Kerr modes with hopping on an infinite chain with third-neighbour bonds

The a are boson annihilation operators, with no limit on the numbers n = a†a. H is the sum of h over all shifts of the site numbers. Enclose the ground-state energy per site, e₀, for
  (a) h = 6a₁†a₁ + a₁†²a₁² − (a₂†a₁ + 2a₄†a₁ + 2a₁² + h.c.)
  (b) h = 6a₁†a₁ + a₁†²a₁² − (3a₂†a₁ + a₄†a₁ + 8a₁² + h.c.)
  (c) h = −8a₁†a₁ + 2a₁†²a₁² − (a₂†a₁ + a₄†a₁ + 3a₁² + h.c.)
  (d) h = −4a₁†a₁ + a₁†²a₁² − (4a₂†a₁ + 3a₄†a₁ + 2a₁² + h.c.)

Bounds are rounded outwards (lower ones down, upper ones up). Percentages come from the rounded numbers as printed.

(a) With |A|² = A†A, put each term that changes the n's into a square:
  |a₁ − a₂|² = a₁†a₁ + a₂†a₂ − (a₂†a₁ + h.c.)
  2|a₁ − a₄|² = 2a₁†a₁ + 2a₄†a₄ − (2a₄†a₁ + h.c.)
  |−2 + a₁²|² = 4 + a₁†²a₁² − (2a₁² + h.c.)
Since a†²a² = n(n − 1), what is left, up to shifts, is −4 and a function of each whole number n:
  nothing on site 1
The squares are nonnegative, so adding all this gives e₀ ≥ −4.

For an upper bound, take coherent states with α = (1.4) in every cell, which replace each a and a† by its α. Then ⟨h⟩ = 6·1.96 + 3.8416 − 2·1.96 − 4·1.96 − 4·1.96 = −3.9984.

Hence −4 ≤ e₀ ≤ −3.9984, a gap of 0.040% of the trial energy's depth below the vacuum (at 0).

(b) Take
  3|a₁ − a₂|² = 3a₁†a₁ + 3a₂†a₂ − (3a₂†a₁ + h.c.)
  |a₁ − a₄|² = a₁†a₁ + a₄†a₄ − (a₄†a₁ + h.c.)
  (8/9)|−9 + a₁²|² = 72 + (8/9)a₁†²a₁² − (8a₁² + h.c.)
What is left, up to shifts, is −72 and
  (1/9)n₁(n₁ − 1) − 2n₁ ≥ −10, at n₁ = 9
So e₀ ≥ −82.

For an upper bound, take coherent states with α = (3) in every cell. Then ⟨h⟩ = 6·9 + 81 − 6·9 − 2·9 − 16·9 = −81.

Hence −82 ≤ e₀ ≤ −81, a gap of 1.2% of the trial energy's depth below the vacuum (at 0).

(c) Take
  |a₁ − a₂|² = a₁†a₁ + a₂†a₂ − (a₂†a₁ + h.c.)
  |a₁ − a₄|² = a₁†a₁ + a₄†a₄ − (a₄†a₁ + h.c.)
  (1/6)|−9 + 2a₁²|² = 27/2 + (2/3)a₁†²a₁² − (3a₁² + h.c.)
What is left, up to shifts, is −27/2 and
  (4/3)n₁(n₁ − 1) − 12n₁ ≥ −100/3, at n₁ = 5
So e₀ ≥ −281/6 ≥ −46.8334.

For an upper bound, take coherent states with α = (2) in every cell. Then ⟨h⟩ = −8·4 + 2·16 − 2·4 − 2·4 − 6·4 = −40.

Hence −46.8334 ≤ e₀ ≤ −40, a gap of 17% of the trial energy's depth below the vacuum (at 0).

(d) Take
  4|a₁ − a₂|² = 4a₁†a₁ + 4a₂†a₂ − (4a₂†a₁ + h.c.)
  3|a₁ − a₄|² = 3a₁†a₁ + 3a₄†a₄ − (3a₄†a₁ + h.c.)
  (2/11)|−11 + a₁²|² = 22 + (2/11)a₁†²a₁² − (2a₁² + h.c.)
What is left, up to shifts, is −22 and
  (9/11)n₁(n₁ − 1) − 18n₁ ≥ −108, at n₁ = 11
So e₀ ≥ −130.

For an upper bound, take coherent states with α = (3.5) in every cell. Then ⟨h⟩ = −4·12.25 + 150.0625 − 8·12.25 − 6·12.25 − 4·12.25 = −119.4375.

Hence −130 ≤ e₀ ≤ −119.4375, a gap of 8.8% of the trial energy's depth below the vacuum (at 0).